Closing an energy window from both sides: 7 electrons in 7 orbitals of H₂B···F···H with F 1.82 Å from B and 1.29 Å from H5

The reacting complex H₂B···F···H, with F 1.82 Å from B and 1.29 Å from H5, in a straight line. Bond lengths in Å: B–H3, B–H4 1.16. We keep 7 electrons in 7 delocalized ROHF/def2-SVP orbitals of the doublet, named by their main parts, and freeze the other 10. Filled in the mean field: 1 = σ(B–H3) + σ(B–H4), 2 = p(F), 3 = σ(B–H3) − σ(B–H4). Half filled: 4 = sp(B) + s(H5). Empty: 5 = p(B), 6 = σ*(B–H3) + σ*(B–H4), 7 = σ*(B–H3) − σ*(B–H4).

H = Σ h_pq E_pq + ½ Σ (pq|rs)(E_pq E_rs − δ_qr E_ps), where E_pq = a_p†a_q + b_p†b_q, and a and b annihilate up and down electrons. Our bounds are for this finite model, defined by these rounded integrals, with h_pq = h_qp, (pq|rs) = (qp|rs) = (rs|pq) and all others zero. Repulsion integrals under 2 were replaced by their mean field. All energies are in millihartree.
h11 = −2675, h22 = −2728, h33 = −2511, h44 = −1667, h55 = −2252, h66 = −1812, h77 = −1816, h14 = −5, h16 = −165, h25 = 42, h37 = −146, h46 = −20
(11|11) = 508, (11|22) = 221, (11|33) = 487, (11|44) = 172, (11|55) = 426, (11|66) = 489, (11|77) = 463, (22|22) = 869, (22|33) = 227, (22|44) = 355, (22|55) = 278, (22|66) = 216, (22|77) = 261, (33|33) = 493, (33|44) = 175, (33|55) = 405, (33|66) = 473, (33|77) = 475, (44|44) = 477, (44|55) = 197, (44|66) = 169, (44|77) = 192, (55|55) = 479, (55|66) = 411, (55|77) = 420, (66|66) = 501, (66|77) = 462, (77|77) = 495
(13|13) = 160, (14|14) = 5, (15|15) = 57, (16|16) = 85, (17|17) = 50, (24|24) = 8, (25|25) = 17, (34|34) = 3, (35|35) = 17, (36|36) = 75, (37|37) = 93, (45|45) = 5, (46|46) = 3, (47|47) = 7, (56|56) = 46, (57|57) = 15, (67|67) = 108
(11|14) = −17, (11|16) = 34, (11|25) = 20, (11|37) = 2, (11|46) = 9, (22|14) = 14, (22|16) = 20, (22|25) = −89, (22|37) = 43, (22|46) = −9, (33|14) = −12, (33|16) = 2, (33|25) = 18, (33|46) = 14, (44|14) = 13, (44|16) = 13, (44|25) = −22, (44|37) = 26, (44|46) = −15, (55|14) = 3, (55|16) = 79, (55|25) = 21, (55|37) = 68, (55|46) = 10, (66|14) = −18, (66|16) = 16, (66|25) = 19, (66|37) = −21, (66|46) = 11, (77|14) = −4, (77|16) = 12, (77|25) = 17, (77|37) = 26, (77|46) = 15
(12|15) = 5, (12|56) = 4, (13|17) = −33, (13|34) = −5, (13|36) = −74, (13|47) = 23, (13|67) = 119, (14|16) = 2, (14|37) = 13, (15|24) = 2, (15|26) = 3, (15|45) = 9, (15|56) = 47, (16|25) = 5, (16|37) = 65, (16|46) = −7, (17|34) = 9, (17|36) = 52, (17|67) = −42, (23|35) = 2, (24|56) = 2, (25|37) = 4, (25|46) = 3, (26|56) = 3, (27|35) = 2, (27|57) = 2, (34|36) = 6, (34|47) = 2, (34|67) = −6, (35|57) = 13, (36|47) = −10, (36|67) = −74, (37|46) = −3, (45|56) = 8, (47|67) = 18

We want a narrow window on the energy E of the lowest doublet. Is the lower bound or the trial state more at fault? The variational 2-RDM (two-electron reduced density matrix) lower bound, or bootstrap, is a semidefinite program. Its unknowns are the one- and two-body moments (expectation values), and it minimizes ⟨H⟩ under conditions that the true state meets. The moments that it finds, the minimizer, need not be those of any state. They can be taken real, and averaged over spin rotations and the changes of orbitals' signs that leave H unchanged. For an open shell, averaging over rotations makes the program smaller but the bound weaker. We start with the sum rules ⟨N⟩ = 7, ⟨E_pq N⟩ = 7⟨E_pq⟩ and ⟨S²⟩ = ¾, and with ⟨O†O⟩ ≥ 0 for every O that removes two electrons (the P condition), adds two (Q) or moves one (G). At each step we try further conditions, going on to larger ones, up to a limit, if none gains much. We shortlist them by their results, and from that list keep the cheapest that gains at least half as much as the best. We then try some larger trial states, and take the smallest that would gain more than that condition did. As if full CI were out of reach, we allow at most 666 coefficients.

For orbital 1, say, α1 = a1†a1, β1 = b1†b1, α1′ = 1 − α1, n1 = E11, m1 = 2 − n1, q1 = n1 − 1, S1 is its spin, and z1, s1 and d1 project on zero, single and double occupation. A configuration lists the number of electrons in each orbital. The upper bound comes from a cheap configuration-interaction (CI) trial state, here CI in the configurations 2221000, 1211011, 2201002, 0221020, 2201020, 0221200 and 0221002, at −10842.915. Its main configurations, with their weights rounded down, are 2221000 98.3%, 1211011 0.55%, 2201002 0.30%, 0221200 0.26%, 2201020 0.24%, 0221020 0.20%. We start from the minimizer's likeliest configuration, and add others, now and later, in order of their gains in perturbation theory. Numbers are computed in floating point unless they are called proved. Proved bounds are rounded outwards. Unproved energies and gains can be off by 1 in their last digit, as we round them so that they add up. Working uses the printed numbers, an expectation value given without working uses the unrounded moments, and a 0 may be a small number rounded.

Step 1. P, Q and G give −10848.332, which leaves a gap of 5.417. We show a few of the moments, rounded, in units of 10⁻⁴. We mostly pick ones that differ a lot from the trial state's, or that a test below depends on.
moment | meaning | trial state | minimizer
n5 | electrons in p(B) | 54 | 150
q4 | excess electrons in orbital 4 | 0 | −60
s4 | orbital 4 singly occupied | 10000 | 9940
z1 | orbital 1 empty | 53 | 91
m2q4 | holes in p(F) times excess electrons in orbital 4 | 0 | 37
S1·S7 | spin correlation of orbital 1 and orbital 7 | 5 | 13
E51² | a pair from orbital 1 to p(B) | −1027 | −1483
Against the trial state, the minimizer changes the terms of H that move no electrons by +5.90. Among the others, it saves most on moving a pair from orbital 1 to p(B) (−2.60), then a pair from orbital 3 to orbital 6 (−1.57), then a pair from orbital 1 to orbital 6 (−1.29).

Erdahl's T1 condition is ⟨O†O + OO†⟩ ≥ 0 for any sum O of products of three annihilators. The three-body terms cancel. T2 is like T1, but for products of a creator followed by two annihilators. The negative eigenvalues of the whole T1 matrix, over spin orbitals, add up to −1250 in those units, with most weight on products of the orbitals 156 (11%), 157 (9%), 367 (8%) and 346 (7%). Those of T2 add up to −5086, led by 3†15 (4%), 1†16 (3%), 1†36 (3%) and 6†15 (3%).

To find the numbered tests, we scan thousands of simple inequalities at the minimizer, and pick a few that it breaks, favouring short ones with a large estimated gain.

(1) The spin of orbital 7 can couple to orbital 1 only while that holds one electron, and S1·S7 is −¾ in a singlet and ¼ in a triplet. So S1·S7 ≤ ¼ s1.
⟨¼ s1 − S1·S7⟩ = ¼(13) − 13 = −9.75, which is impossible. The trial state gives 8.9. Mixing in 9.75/18.65 ≈ 52% of the trial state would repair it, so alone it can close at most that much of the gap.

(2) X = m2 − q4, or 3 less the electrons in p(F) and orbital 4, takes integer values, so X² ≥ X.
⟨X⟩ = ⟨m2 − q4⟩ = 44 − (−60) = 104
⟨X²⟩ = ⟨1 + m2 + 2 z2 − s4 − 2 m2q4⟩ = 10000 + 44 + 2(5) − 9940 − 2(37) = 40
⟨½X(X − 1)⟩ = ½(40) − ½(104) = −32, which is impossible. The trial state gives 0.

T2′ extends T2 by letting each of its two squares add its own single annihilators, on any of the same orbitals, to O. Braces limit O to some orbitals. Three sets in braces give the orbitals for each of O's three factors. Doublet or quartet limits O to that spin. We can ask that a few orbitals have a positive reduced density matrix, with only the electron numbers and spins that the other orbitals can complete. Its higher moments are new unknowns, shared with any other condition on those orbitals.
A condition's cost is its number of Lagrange multipliers: one for an equation or inequality, and r(r + 1)/2 for each spin block with r rows, which makes 3724 for P, Q and G. Its least eigenvalue is that of its matrix at the current minimizer, in the moments' units, with a row for each distinct product of operators. Its gain is the rise in the bound when we add it and solve again. A density matrix has a row for each allowed state. Higher moments are chosen to make the least eigenvalue as large as possible, even where kept conditions share them.
To search for good orbitals for a type of condition, we estimate the gains of many choices, solve with up to three of the most promising, and list the best. Other candidates may just take the orbitals of a numbered test. In all we solve with 11 conditions, and list 7.
condition | cost | least eigenvalue | gain
(1) alone | 1 | – | 0.112
density matrix of {2,4} | 15 | −4.6 | 0.410
(2) for every choice of orbitals | 21 | – | 0.384
quartet T2 on {1,7}†{1,5,6,7}{3,5,6,7} | 210 | −15 | 0.508
quartet T2 on {1,3,6,7} | 300 | −22 | 1.046
T2′ on {1,3,5} | 606 | −47 | 0.525
quartet T1 | 630 | −19 | 0.633
We keep quartet T2 on {1,3,6,7}, and the gap falls to 4.371.

We can also lower the upper bound. The trial state has 11 coefficients, one for each spin-adapted configuration, and we try some with more.
trial state | coefficients | fall in energy
the same CI with 1212001, 2021200, 0201022 and 1220200 added | 16 | 0.626
the same CI with 1212001, 2021200, 0201022, 1220200, 2210011, 1121110, 2202010 and 2201200 added | 25 | 0.898
CISD (up to two electrons moved from 2221000) | 169 | 0.910
multireference CISD (up to two electrons moved from 2221000, 1211011 or 2201002) | 520 | 1.202
We move to multireference CISD (up to two electrons moved from 2221000, 1211011 or 2201002), at −10844.117, and the gap falls to 3.169.

Step 2.
moment | meaning | trial state | minimizer
d5 | p(B) doubly occupied | 32 | 62
m1n6 | holes in orbital 1 times electrons in orbital 6 | 143 | 239
S1·S4 | spin correlation of orbital 1 and orbital 4 | 0 | −39
S4·S7 | spin correlation of orbital 4 and orbital 7 | 0 | −44
E51² | a pair from orbital 1 to p(B) | −1038 | −1293

The negative eigenvalues of T1 add up to −923, led by 346 (11%), 156 (7%), 157 (7%) and 136 (7%). Those of T2 add up to −4664, led by 1†34 (3%), 7†36 (2%), 1†36 (2%) and 1†16 (2%).

(3) W = S2·S5 − 3 S5·S6 vanishes unless p(B) has an unpaired electron. If only orbital 2 has one too, W ≥ −¾, and if only 6 has, W ≥ −¾. If both have, W is −½ in the quartet and ½ ± ½√13 in the doublets. So, rounding down, W ≥ −(11/8) s5.
⟨(11/8) s5 + S2·S5 − 3 S5·S6⟩ = (11/8)(14) + (−5) − 3(12) = −21.75, which is impossible. The trial state gives 2.1.

(4) This tests the amplitude for moving a pair from orbital 1 to p(B) with the T1 operators u = a1b1a6, v = a3b3a6 and w = a5b5a6, writing (u,v) for ⟨u†v + vu†⟩.
(u,u) = ⟨α1β1α6 + α1′β1′α6′⟩ = ⟨α6 + α1′β1′ − α1′α6 − β1′α6⟩ = 86 + 76 − 61 − 58 = 43
(v,v) = ⟨α3β3α6 + α3′β3′α6′⟩ = ⟨α6 + α3′β3′ − α3′α6 − β3′α6⟩ = 86 + 70 − 53 − 62 = 41
(w,w) = ⟨α5β5α6 + α5′β5′α6′⟩ = ⟨1 − α5 − β5 − α6 + α5β5 + α5α6 + β5α6⟩ = 10000 − 69 − 69 − 86 + 62 + 26 + 18 = 9882
(u,v) = ⟨a3†b3†b1a1⟩ = 35
(u,w) = ⟨a5†b5†b1a1⟩ = −647
(v,w) = ⟨a5†b5†b3a3⟩ = −11
For O = 16u − 9v + w, (O,O) = 256(43) + 81(41) + 9882 − 288(35) + 32(−647) − 18(−11) = −6375, which is impossible. The trial state gives 2491. So alone it can close at most 6375/8866 ≈ 72% of the gap.

We solve with 15 conditions, and list 8.
condition | cost | least eigenvalue | gain
(3) alone | 1 | – | 0.020
(4) alone | 1 | – | 0.205
(3) for every choice of orbitals | 210 | – | 0.058
quartet T1 on {1,3,4,5,6,7} | 210 | −11 | 0.095
T2 on {1,4}†{6,7}{1,3,6} | 308 | −21 | 0.304
quartet T1 | 630 | −11 | 0.157
quartet T2 on {1,4,6,7}†{1,4,6,7}{3,4,6,7} | 820 | −30 | 0.824
T1 on {1,5}{3,6,7}{1,4,5,6,7} | 940 | −24 | 0.990
We keep quartet T2 on {1,4,6,7}†{1,4,6,7}{3,4,6,7}, and the gap falls to 2.345.

trial state | coefficients | fall in energy
the same CI with 0201220, 0220210 and 2200210 added | 523 | 0.035
the same CI with 0201220, 0220210, 2200210, 1021210, 1200220, 0021220, 2001220 and 2011201 added | 530 | 0.040
CI with at most three singly occupied orbitals | 560 | −10.927
The condition gained more, so the trial state stays.

Step 3.
moment | meaning | trial state | minimizer
n5 | electrons in p(B) | 65 | 144
q4 | excess electrons in orbital 4 | −2 | −33
S4·S5 | spin correlation of orbital 4 and p(B) | 0 | −69
E64 | an electron from orbital 4 to orbital 6 | 14 | 66
E51² | a pair from orbital 1 to p(B) | −1038 | −1269
Against the trial state, the minimizer changes the terms of H that move no electrons by +2.66. Among the others, it saves most on moving a pair from orbital 1 to p(B) (−1.32), then two electrons from orbitals 1 and 3 to orbitals 6 and 7 (−0.83), then two electrons from orbitals 1 and 3 to orbitals 4 and 7 (−0.48).

The negative eigenvalues of T1 add up to −611, led by 156 (8%), 245 (8%), 135 (8%) and 157 (7%). Those of T2 add up to −2936, led by 5†45 (6%), 4†15 (3%), 1†35 (3%) and 3†15 (3%).

(5) This tests the spins and occupations of orbitals 2, 4 and 6 with the T1 operators u = a2a4b4, v = a2a4b6 and w = a2b4a6.
(u,u) = ⟨α2α4β4 + α2′α4′β4′⟩ = ⟨α2′ − α2′α4 − α2′β4 + α4β4⟩ = 13 − 11 − 12 + 0 = −10, which is already impossible
(v,v) = ⟨α2α4β6 + α2′α4′β6′⟩ = ⟨α2′ − α2′α4 − α2′β6 + α4β6⟩ = 13 − 11 − 4 + 33 = 31
(w,w) = ⟨α2β4α6 + α2′β4′α6′⟩ = ⟨α2′ − α2′β4 − α2′α6 + β4α6⟩ = 13 − 12 − 4 + 33 = 30
(u,v) = ⟨−b6†b4α2′ + b6†b4α4⟩ = −(−1) + 2 = 3
(u,w) = ⟨a6†a4α2′ − a6†a4β4⟩ = −1 − 2 = −3
(v,w) = ⟨−a4†b6†b4a6⟩ = 2
For O = 8u − v + w, (O,O) = 64(−10) + 31 + 30 − 16(3) + 16(−3) − 2(2) = −679, which is impossible. The trial state gives 29.2.

(6) The spin of p(B) can't pair fully with p(F) and orbital 4 at once. They have spin j ≤ 1, and its product with a spin ½ is at least −(j + 1)/2. So S5·(S2 + S4) ≥ −s5.
⟨s5 + S2·S5 + S4·S5⟩ = 17 + (−6) + (−69) = −58, which is impossible. The trial state gives 0.7.

We solve with 14 conditions, and list 8.
condition | cost | least eigenvalue | gain
(5) with any coefficients | 6 | −10 | 0.247
T2′ on {4,5} | 81 | −38 | 0.045
T2 on {2,5}†{5}{1,4,6} | 99 | −39 | 0.170
density matrix of {2,4,6} | 105 | −0.64 | 0.259
density matrix of {2,4,5} | 105 | −2.4 | 0.349
T1 on {1,5}{3,6,7}{1,4,5,6,7} | 940 | −20 | 0.794
quartet T2 on {1,3,5,6,7}†{1,4,5,6}{3,4,5,6} | 1275 | −41 | 0.192
quartet T2 on {1,3,4,6,7} | 1275 | −8.4 | 0.416
We keep T1 on {1,5}{3,6,7}{1,4,5,6,7}, and the gap falls to 1.551.

trial state | coefficients | fall in energy
the same CI with 0201220, 0220210 and 2200210 added | 523 | 0.035
the same CI with 0201220, 0220210, 2200210, 1021210, 1200220, 0021220, 2001220 and 2011201 added | 530 | 0.040
The condition gained more, so the trial state stays.

Step 4.
moment | meaning | trial state | minimizer
n5 | electrons in p(B) | 65 | 102
q4 | excess electrons in orbital 4 | −2 | −14
m2q4 | holes in p(F) times excess electrons in orbital 4 | 0 | 10
S4·S5 | spin correlation of orbital 4 and p(B) | 0 | −46
E41E73 | electrons from orbital 1 to orbital 4 and from orbital 3 to orbital 7 | −107 | −273

The negative eigenvalues of T1 add up to −320, led by 245 (7%), 344 (7%), 367 (6%) and 347 (6%). Those of T2 add up to −1285, led by 5†45 (8%), 6†15 (3%), 7†44 (2%) and 7†47 (2%).

(7) X = α4 + β4 − β2′ takes integer values, so X(X − 1) ≥ 0.
⟨½X(X − 1)⟩ = ⟨β2′ − β2′α4 − β2′β4 + α4β4⟩ = 7 − 6 − 6 + 0 = −5, which is impossible. The trial state gives 1.8. So alone it can close at most 5/6.8 ≈ 74% of the gap.

We solve with 25 conditions, and list 9. From a long list like this one we also drop some at random, but never the best of all.
condition | cost | least eigenvalue | gain
(7) alone | 1 | – | 0.077
(7) for every choice of orbitals | 42 | – | 0.097
T1 on {4}{1,4,6}{2,3,7} | 141 | −15 | 0.188
quartet T1 on {2,3,4,5,6,7} | 210 | −4.5 | 0.010
T2 on {1,3,6,7}†{4}{3,4,6,7} | 484 | −24 | 0.120
quartet T2 on {1,3,4,6,7} | 1275 | −4.4 | 0.142
T1 on {1,3,4,5,6,7} | 2695 | −19 | 0.507
T2′ on {1,4,6,7}†{1,3,4}{4,6,7} | 3609 | −22 | 0.158
quartet T2 on {1,3,4,5,6,7} | 4095 | −28 | 0.233
We keep T1 on {1,3,4,5,6,7}, and the gap falls to 1.044.

trial state | coefficients | fall in energy
the same CI with 0201220, 0220210 and 2200210 added | 523 | 0.035
the same CI with 0201220, 0220210, 2200210, 1021210, 1200220, 0021220, 2001220 and 2011201 added | 530 | 0.040
The condition gained more, so the trial state stays.

We stop here, at our limit of four steps.

These four additions cost 4755. Leaving out each addition in turn would lose 0.002, 0.247, 0.000 and 0.507. So T1 on {1,5}{3,6,7}{1,4,5,6,7} could now be dropped. For comparison, with the last trial state, P, Q and G would leave 1.257 with all of T1 at a cost of 6958, or 0.094 with all of T2′ at a cost of 74781.

For the member of the multiplet with Sz = S, which S₊ annihilates, instead of the average over rotations, P, Q and G alone would cost 10675 and leave an energy gap of 2.876.

For the conditions that we kept, the Lagrange multipliers write H as a constant plus terms with nonnegative expectation values (a sum-of-squares certificate, too long to print). Rounding them and the trial state, checking in exact arithmetic and rounding the result outwards proves −10845.162 ≤ E ≤ −10844.116.
Evaluating the certificate in the trial state shows where the remaining gap is, rounded so as to add up: 0.118 in P, 0.090 in Q, 0.447 in G, 0.014 in quartet T2 on {1,3,6,7}, 0.132 in quartet T2 on {1,4,6,7}†{1,4,6,7}{3,4,6,7}, 0.024 in T1 on {1,5}{3,6,7}{1,4,5,6,7} and 0.219 in T1 on {1,3,4,5,6,7}. Full CI, which is affordable here, gives −10844.159, so 0.042 of the gap is the trial state's own error.